Is there a gap in a chain of 4 species with biased exchange?

Each site of an infinite chain has the states |0⟩, |1⟩, |2⟩, |3⟩, and H = Σhᵢ, where hᵢ acts on 2 consecutive sites as P₁ + P₂ + P₃ + P₄ + P₅ + P₆ + (1/4)P₇, with orthogonal projectors on
P₁: |01⟩ − 3|10⟩
P₂: |02⟩ − 3|20⟩
P₃: |03⟩ − 4|30⟩
P₄: 2|12⟩ − 3|21⟩
P₅: |13⟩ − 2|31⟩
P₆: 2|23⟩ − 3|32⟩
P₇: the span of |11⟩, |33⟩
Bound Δ, the infimum of the positive spectrum over all finite defects and domain walls between zero-energy states.

All bounds are rounded outwards (lower ones down, upper ones up). The percentage width comes from the printed bounds, as does the percentage after “at least”, which is rounded down.

The moves conserve the counts N(1), N(2) and N(3). Up to period 3, the repeating patterns on which no term acts are 0 and 2.

Upper bounds. H maps a finite defect in such patterns only to other shapes and positions of it, and any positive level among these is at least Δ (z is the Bloch phase per step, tried at ±1). A search of hundreds of defects for low levels gave these examples:
- …000 3 000… only hops, in steps of 1. On it 17H = 17 − 4z − 4z⁻¹. At z = 1 this is 9/17.
- …000 1 000… only hops, in steps of 1. On it 10H = 10 − 3z − 3z⁻¹. At z = 1 this is 2/5.
- …222 1 222… only hops, in steps of 1. On it 13H = 13 − 6z − 6z⁻¹. At z = 1 this is 1/13.

On 3 sites, h₁+h₂ splits the strings on which it acts into connected classes. Those with the lowest nonzero levels are:
011 101 110: [[7,−6,0], [−6,20,−6], [0,−6,23]]/20, characteristic polynomial 400x³ − 1000x² + 689x − 107, eigenvalues 0.219, 0.863, 1.42
033 303 330: [[21,−16,0], [−16,68,−16], [0,−16,81]]/68, characteristic polynomial 4624x³ − 11560x² + 8125x − 1317, eigenvalues 0.231, 0.902, 1.37
111 (and 1 more with this spectrum): 1/2
112 121 211 (and 1 more with this spectrum): [[29,−24,0], [−24,52,−24], [0,−24,49]]/52, characteristic polynomial 2704x³ − 6760x² + 4325x − 557, eigenvalues 0.172, 0.770, 1.56
113 131 311 (and 1 more with this spectrum): [[9,−8,0], [−8,20,−8], [0,−8,21]]/20, characteristic polynomial 400x³ − 1000x² + 661x − 93, eigenvalues 0.192, 0.804, 1.50
122 212 221 (and 1 more with this spectrum): [[4,−6,0], [−6,13,−6], [0,−6,9]]/13, eigenvalues 0, 7/13, 19/13
123 132 213 231 312 321: [[40,−30,−30,0,0,0], [−30,58,0,0,−26,0], [−30,0,58,−26,0,0], [0,0,−26,72,0,−30], [0,−26,0,0,72,−30], [0,0,0,−30,−30,90]]/65, characteristic polynomial x(x − 2)(169x² − 338x + 140)², eigenvalues 0, (13 − √29)/13 (×2), (13 + √29)/13 (×2), 2

A short certificate, checked exactly, is M = {h₁,h₂} + ΣᵢΣ_P aᵢ(P) g(P) Pᵢ ≥ 0, where h = Σg(P) P:
projector | g | a₁, a₂ | g − Σa
P₁, P₃ | 1 | 0.6, 0.356 | 0.044
P₂, P₅ | 1 | 0.5, 0.456 | 0.044
P₄ | 1 | 0.37, 0.586 | 0.044
P₆ | 1 | 0.587, 0.369 | 0.044
P₇ | 1/4 | 0.103, 0.103 | 0.044
The anticommutators have total weight 1 at distance 1, as in H², and farther terms commute and have products ≥ 0. So the translates of M add up to at most H² − 0.044H, and Δ ≥ 0.044.

Lower bounds. Let εₘ be the least nonzero level of m consecutive terms with open ends. Terms more than 1 apart commute, so their products are ≥ 0, and ‖h‖ ≤ 1. Squaring the block and adding its translates, as Knabe did, then gives Δ ≥ (mεₘ − 1)/(m − 1), which no length below makes positive. More flexibly, a semidefinite program makes Σᵢⱼhᵢhⱼ/(m − |i − j|) − γΣhᵢ/m + Y⊗1 − 1⊗Y ≥ 0 on the block, where Y acts on the excited states of m − 1 terms, within each class of strings that they connect. Over all translates Y cancels and only distant products are missing, so H² ≥ γH and Δ ≥ γ.
m | largest matrix | εₘ ≥ | in the class of | unknowns in Y | γ | seconds
2 | 6 | 0.1717 | 112 | 8 | 0.0754 | 0.06
3 | 24 | 0.1372 | 1122 | 116 | 0.07677 | 0.2
4 | 60 | 0.1189 | 11222 | 1358 | 0.076885 | 2
5 | 180 | 0.1081 | 112222 | – | not run | 0.2

What mattered at m = 4. Each version of that inequality is limited by a worst block state (uncertified), whose products at distance 0, 1, … add up to about the best γ, in units of its energy. With Y = 0 it has 20, 30, 30, 20% of its energy on successive terms (averaged over degenerate states), whereas Y forces equal shares.
version | % of its energy in the leading parts of h | products by distance | γ
Y = 0 | P₇: 55.0, P₄: 22.5, P₆: 22.5 | 0.587, −0.595, 0.001, 0.0001 | none
no products beyond distance 1 | P₄: 79, P₇: 21, P₁: <1, the rest: <1 | 0.8444, −0.7682 | 0.07623
full | P₄: 94, P₇: 6, the rest: <1 | 0.9585, −0.8817, 0.0001, ≈0 | 0.076885

So 0.076885 ≤ Δ ≤ 1/13, a width of 0.050% of the upper bound. The level ε₅ exceeds Δ by at least 40%.